Two electrons on a ring with two barriers

Two electrons (ħ = m = 1) move in the continuum on a ring of circumference 10, with −5 ≤ x ≤ 5, in the potential v(x) = χ[−1.5, −0.5] + 2χ[0.5, 1.5], where χ is 1 on its interval and 0 elsewhere. They have the softened Coulomb repulsion w(r) = 2/√(r² + 0.0625) along the chord r = (10/π)|sin(πΔx/10)|. E is the lowest singlet without flux. What does a flux Φ of half a quantum do?

Bounds, including those on w and one-electron levels, are rounded outwards (lower ones down, upper ones up). Gaps come from the printed numbers.

The lowest one-electron levels are:
Φ | orbital | free wavenumber | energy to first order in v | certified at least
0 | 1 | 0 | 0 + 0.300 | 0.071
0 | 2, 3 | ±(1/5)π | 0.197 + 0.300 ± 0.124 | 0.289, 0.579
0 | 4, 5 | ±(2/5)π | 0.790 + 0.300 ± 0.189 | 0.961, 1.159
½ | 1, 2 | ±(1/10)π | 0.049 + 0.300 ± 0.246 | 0.073, 0.278
Dropping w gives E ≥ 2 × 0.071 = 0.142, and w ≥ w(10/π) ≥ 0.626 raises that to 0.768.

A preliminary trial state gives E ≤ 1.14. Bazley's inequality w ≥ P[P(w + c)⁻¹P]⁻¹P − c holds for any projection P and shift c > 0. If P keeps the orbital products with energy under the cutoff 1.14 + c, all others stay at or above 1.14, and a finite matrix gives the bound. For the orbitals (1,1) alone, ⟨w⟩ ≈ 2.173 would become 1/0.4632 − 0.7 ≈ 1.459 at c = 0.7. The cutoff 1.84 keeps twelve singlets and gives 1.139. The best trial state's main configurations in the first eight orbitals have these uncertified weights.
orbitals | energy | in that matrix's lowest state | in the best trial state
(1,1) | 2 × 0.071 = 0.142 | 0.4584 | 0.4570
(2,2) | 2 × 0.289 = 0.578 | 0.3347 | 0.3356
(1,3) | 0.071 + 0.579 = 0.650 | 0.2016 | 0.2019
(1,4) | 0.071 + 0.961 = 1.032 | 0.0023 | 0.0022
(3,3) | 2 × 0.579 = 1.158 | 0.0021 | 0.0021
(1,2) | 0.071 + 0.289 = 0.360 | 0.0006 | 0.0006
all others | – | 0.0003 | 0.0006

Rayleigh–Ritz gives upper bounds, and gaps are relative to w's effect, 0.998.
c | cutoff | states | lower | upper | gap | time
0.7 | 1.84 | 12 | 1.13969 | 1.14020 | 0.051% | 20 ms
3 | 4.14 | 31 | 1.13982 | 1.13997 | 0.015% | 30 ms
10 | 11.14 | 93 | 1.139867 | 1.139918 | 0.0051% | 40 ms
30 | 31.14 | 253 | 1.139877 | 1.139904 | 0.0027% | 70 ms
At the fixed cutoff 11.14, c = 0.5 gives 1.139806, c = 5 gives 1.139852, c = 10 gives 1.139867 and c = 11 gives only the omitted states' 11.14 − 11 = 0.14. Altogether 1.139877 ≤ E ≤ 1.139904.

The same method encloses the other states.
state | bound without w | main orbitals and weight | lower | upper | minus E
lowest triplet at Φ = 0 | 0.360 | (1,2), 91% | 1.153585 | 1.153608 | [0.013681, 0.013731]
lowest singlet at Φ = ½ | 0.146 | (1,1), 44% | 1.151286 | 1.151309 | [0.011382, 0.011432]
lowest triplet at Φ = ½ | 0.351 | (1,2), 91% | 1.142152 | 1.142179 | [0.002248, 0.002302]
The flux raises the ground state by between 0.002248 and 0.002302. The ground state is a singlet at Φ = 0 and a triplet at Φ = ½.

Other repulsions give:
w | ground state at Φ = 0 | at Φ = ½ | shift
0.2/√(r² + 0.0625) | singlet [0.32738, 0.32741] | singlet [0.33359, 0.33362] | [0.00618, 0.00624]
0.5/√(r² + 0.0625) | singlet [0.51844, 0.51848] | singlet [0.52733, 0.52737] | [0.00885, 0.00893]
1/√(r² + 0.0625) | singlet [0.75039, 0.75044] | singlet [0.76090, 0.76094] | [0.01046, 0.01055]
3/√(r² + 0.0625) | singlet [1.50315, 1.50319] | triplet [1.50369, 1.50373] | [0.00050, 0.00058]